Bazley's projection for a perturbed oscillator in four dimensions

(a) A particle in four dimensions has H = −∇² + V with V = V₀ + P, V₀ = r² and P = 6/(r²(r² + 2)) (ħ²/2m = 1). E₀ is its lowest energy. Bound E₀ from below using only matrix elements of 1/P.
(b) As in (a), with V₀ = 4r².

Bounds are rounded outwards (lower ones down, upper ones up). Gaps and percentages come from the rounded numbers as printed.

(a) The ground state has no node, so work among radial states. Here ∇²ψ = ψ″ + 3ψ′/r, with weight r³.

With V₀ alone the levels are eₙ = 4n + 4, so E₀ ≥ 4. As P > 0, Cauchy–Schwarz gives P ≥ Σ|φᵢ⟩(M⁻¹)ᵢⱼ⟨φⱼ| over the first few eigenfunctions, with Mᵢⱼ = (φᵢ, φⱼ/P). This leaves all other levels unmoved. Here 1/P = r⁴/6 + r²/3. In units of ‖φ₀‖², integrals are averages over e^(−r²), with ⟨rⁿ⁺²⟩/⟨rⁿ⟩ = (n + 4)/2.

Start with φ₀ = e^(−r²/2):
  M₀₀ = ⟨r²/3 + r⁴/6⟩ = 2/3 + 1 = 5/3
The lowest level moves to 4 + 3/5 = 23/5, which is under e₁ = 8 and so bounds E₀.

Add φ₁ = (1 − r²/2)e^(−r²/2), of energy 8 and squared norm 1/2:
  M₀₁ = ⟨r²/3 − r⁶/12⟩ = 2/3 − 2 = −4/3
  M₁₁ = ⟨r²/3 − r⁴/6 − r⁶/12 + r⁸/24⟩ = 2/3 − 1 − 2 + 5 = 8/3
On this span the operator is diag(e) + M⁻¹diag(‖φ‖²) = [[5, 1/4], [1/2, 133/16]]. Its characteristic equation 16E² − 213E + 663 = 0 has no root below 4.96, which is under e₂ = 12 and so bounds E₀.

Add φ₂ = (1 − r² + r⁴/6)e^(−r²/2), of energy 12 and squared norm 1/3:
  M₀₂ = ⟨r²/3 − r⁴/6 − r⁶/9 + r⁸/36⟩ = 2/3 − 1 − 8/3 + 10/3 = 1/3
  M₁₂ = ⟨r²/3 − r⁴/3 − r⁶/36 + r⁸/12 − r¹⁰/72⟩ = 2/3 − 2 − 2/3 + 10 − 10 = −2
  M₂₂ = ⟨r²/3 − r⁴/2 + r⁶/9 + r⁸/9 − 5r¹⁰/108 + r¹²/216⟩ = 2/3 − 3 + 8/3 + 40/3 − 100/3 + 70/3 = 11/3
On this span the operator is diag(e) + M⁻¹diag(‖φ‖²) = [[163/31, 57/124, 4/31], [57/62, 1073/124, 13/62], [12/31, 39/124, 378/31]]. Its characteristic equation 248E³ − 6474E² + 53218E − 136137 = 0 has no root below 5.13, which is under e₃ = 16 and so bounds E₀.

Upper bound. Take ψ = (2r² + r⁴)φ with φ = e^(−r²), where the prefactor cancels the denominator of P. Averaging over the normalized φ², ⟨rⁿ⁺²⟩/⟨rⁿ⟩ = (n + 4)/4, so ⟨r²⟩ = 1, ⟨r⁴⟩ = 3/2, ⟨r⁶⟩ = 3, ⟨r⁸⟩ = 15/2 and ⟨r¹⁰⟩ = 45/2. Then
  norm = ⟨r⁸ + 4r⁶ + 4r⁴⟩ = 15/2 + 12 + 6 = 51/2
  kinetic = ⟨4r¹⁰ − 16r⁶ + 16r²⟩ = 90 − 48 + 16 = 58
  potential = ⟨r¹⁰ + 4r⁸ + 4r⁶ + 6r⁴ + 12r²⟩ = 45/2 + 30 + 12 + 9 + 12 = 171/2
and E₀ ≤ (58 + 171/2)/(51/2) = 287/51 < 5.63.

So 5.13 ≤ E₀ ≤ 5.63, a gap of 38% of the shift that P causes (1.32). Numerically (uncertified) E₀ ≈ 5.322. On the same scale the lower bounds 4.00, 4.60, 4.96 and 5.13 miss it by 100%, 55%, 27% and 15%, and the upper by 23%.

(b) With V₀ alone the levels are eₙ = 2(4n + 4), so E₀ ≥ 8. Here 1/P = r⁴/6 + r²/3. In units of ‖φ₀‖², integrals are averages over e^(−2r²), with ⟨rⁿ⁺²⟩/⟨rⁿ⟩ = (n + 4)/4.

Start with φ₀ = e^(−r²):
  M₀₀ = ⟨r²/3 + r⁴/6⟩ = 1/3 + 1/4 = 7/12
The lowest level moves to 8 + 12/7 = 68/7, which is under e₁ = 16 and so bounds E₀.

Add φ₁ = (1 − r²)e^(−r²), of energy 16 and squared norm 1/2:
  M₀₁ = ⟨r²/3 − r⁴/6 − r⁶/6⟩ = 1/3 − 1/4 − 1/2 = −5/12
  M₁₁ = ⟨r²/3 − r⁴/2 + r⁸/6⟩ = 1/3 − 3/4 + 5/4 = 5/6
On this span the operator is diag(e) + M⁻¹diag(‖φ‖²) = [[32/3, 2/3], [4/3, 254/15]]. Its characteristic equation 15E² − 414E + 2696 = 0 has no root below 10.52, which is under e₂ = 24 and so bounds E₀.

Add φ₂ = (1 − 2r² + 2r⁴/3)e^(−r²), of energy 24 and squared norm 1/3:
  M₀₂ = ⟨r²/3 − r⁴/2 − r⁶/9 + r⁸/9⟩ = 1/3 − 3/4 − 1/3 + 5/6 = 1/12
  M₁₂ = ⟨r²/3 − 5r⁴/6 + 7r⁶/18 + 2r⁸/9 − r¹⁰/9⟩ = 1/3 − 5/4 + 7/6 + 5/3 − 5/2 = −7/12
  M₂₂ = ⟨r²/3 − 7r⁴/6 + 10r⁶/9 − 8r¹⁰/27 + 2r¹²/27⟩ = 1/3 − 7/4 + 10/3 − 20/3 + 35/6 = 13/12
On this span the operator is diag(e) + M⁻¹diag(‖φ‖²) = [[1694/151, 174/151, 50/151], [348/151, 2686/151, 88/151], [150/151, 132/151, 3714/151]]. Its characteristic equation 151E³ − 8094E² + 137336E − 729744 = 0 has no root below 10.82, which is under e₃ = 32 and so bounds E₀.

Upper bound. Take ψ = (2r² + r⁴)φ with φ = e^(−3r²/2), where the prefactor cancels the denominator of P. Averaging over the normalized φ², ⟨rⁿ⁺²⟩/⟨rⁿ⟩ = (n + 4)/6, so ⟨r²⟩ = 2/3, ⟨r⁴⟩ = 2/3, ⟨r⁶⟩ = 8/9, ⟨r⁸⟩ = 40/27 and ⟨r¹⁰⟩ = 80/27. Then
  norm = ⟨r⁸ + 4r⁶ + 4r⁴⟩ = 40/27 + 32/9 + 8/3 = 208/27
  kinetic = ⟨9r¹⁰ + 12r⁸ − 20r⁶ − 16r⁴ + 16r²⟩ = 80/3 + 160/9 − 160/9 − 32/3 + 32/3 = 80/3
  potential = ⟨4r¹⁰ + 16r⁸ + 16r⁶ + 6r⁴ + 12r²⟩ = 320/27 + 640/27 + 128/9 + 4 + 8 = 556/9
and E₀ ≤ (80/3 + 556/9)/(208/27) = 597/52 < 11.49.

So 10.82 ≤ E₀ ≤ 11.49, a gap of 22% of the shift that P causes (3.09). Numerically (uncertified) E₀ ≈ 11.091. On the same scale the lower bounds 8.00, 9.71, 10.52 and 10.82 miss it by 100%, 45%, 18% and 8.8%, and the upper by 13%.